Relaxation rate of a birth–death process with pairwise autocatalysis

A count n = 0, 1, 2, … rises by one at rate b(n) = 3 + n(n − 1) (inflow + pairwise autocatalysis) and falls by one at rate d(n) = 0.5n + 0.1n(n − 1) + 0.05n(n − 1)(n − 2) (decay + pairwise competition + three-body loss). Bound the generator's gap Δ, with no cut-off on n.

Bounds are rounded outwards (lower ones down, upper ones up), and the constant B in Hardy's inequality is rounded up. Percentages come from the printed bounds.

For any observable f, the differences f(n+1) − f(n) decay under a tridiagonal matrix whose row n is −d(n), a(n) = b(n) + d(n+1), −b(n+1). Constants drop out, so its lowest level is Δ. A positive trial vector with successive ratios v(n) gives Chen's Barta-type bound Δ ≥ inf κ(n), κ = a(n) − d(n)/v(n−1) − b(n+1)v(n).
With v = 1, κ = 0.15n² − 1.95n + 0.5, and runs 0.5, −1.3, −2.8, −4, −4.9, −5.5, −5.8, −5.8, −5.5, …. Its least value is at n = 6, and gives no bound.

From π(n+1)/π(n) = b(n)/d(n+1), the equilibrium π runs 0.000014, 0.000086, 0.00021, 0.00045, 0.00091, 0.0018, 0.0035, 0.0063, 0.011, 0.017, 0.026, 0.037, 0.048, 0.061, 0.072, 0.080, 0.086, 0.087, 0.084, 0.078, 0.069, 0.058, …, with median 17. Hardy's inequality gives Δ ≥ 1/(4B), where B is the largest product of a tail's probability and the resistance Σ1/(πb) between it and the median. From the unrounded π, the largest on each side are 0.000100 × 5185 for n ≤ 1 and 0.232 × 0.156 for n ≥ 21. So Δ ≥ 1/(4 × 0.519) ≥ 0.481.

To force κ ≥ x, take p(n) = b(n+1)v(n) from the pivots p(n) = a(n) − x − b(n)d(n)/p(n−1):
n | b | d | a | p at x = 1.38, rounded down | at 1.39, up
0 | 3 | 0 | 3.5 | 2.12 | 2.11
1 | 3 | 0.5 | 4.2 | 2.112 | 2.1
2 | 5 | 1.2 | 7.4 | 3.179 | 3.153
3 | 9 | 2.4 | 13.4 | 5.225 | 5.16
4 | 15 | 4.4 | 22.5 | 8.488 | 8.32
5 | 23 | 7.5 | 35 | 13.29 | 12.88
6 | 33 | 12 | 51.2 | 20.02 | 19.07
7 | 45 | 18.2 | 71.4 | 29.11 | 27.07
8 | 59 | 26.4 | 95.9 | 41.01 | 36.98
9 | 75 | 36.9 | 125 | 56.13 | 48.78
10 | 93 | 50 | 159 | 74.77 | 62.29
11 | 113 | 66 | 198.2 | 97.07 | 77.08
12 | 135 | 85.2 | 242.9 | 123 | 92.29
13 | 159 | 107.9 | 293.4 | 152.5 | 106.2
14 | 185 | 134.4 | 350 | 185.5 | 114.5
15 | 213 | 165 | 413 | 222.1 | 104.7
16 | 243 | 200 | 482.7 | 262.4 | 17.13
17 | 275 | 239.7 | 559.4 | 306.8 | −3290
18 | 309 | 284.4 | 643.4 | 355.5 | –
19 | 345 | 334.4 | 735 | – | –
As p(18) ≥ b(19), continue with v = 1. Then κ(19 + j) − 1.38 ≥ 0.15j² + 3.75j + 16.22 ≥ 0, so Δ ≥ 1.38. The pivot −3290 shows that a finite block has a level at or below 1.39, so Δ ≤ 1.39.

The same two tests, with x optimized:
pivots kept | tail v | Δ ≥ | Δ ≤ | width over the best upper bound | seconds
4 | 1 | none | 1.76 | – | 0.05
8 | 1 | none | 1.432 | – | 0.04
12 | 1 | none | 1.3960 | – | 0.05
17 | 1 | 1.357 | 1.3894 | 2.3% | 0.05
21 | 1 | 1.38692 | 1.38824 | 0.095% | 0.06
25 | 1 | 1.38773 | 1.38791 | 0.013% | 0.05
29 | 1 | 1.38780 | 1.38783 | 0.0022% | 0.05

So 1.38780 ≤ Δ ≤ 1.38783, a width of 0.0022% of the upper bound. Hardy reaches 35% of that bound. The test function n has ⟨b⟩/Var n ≈ 303/21.3, about 10.3 times that bound (uncertified).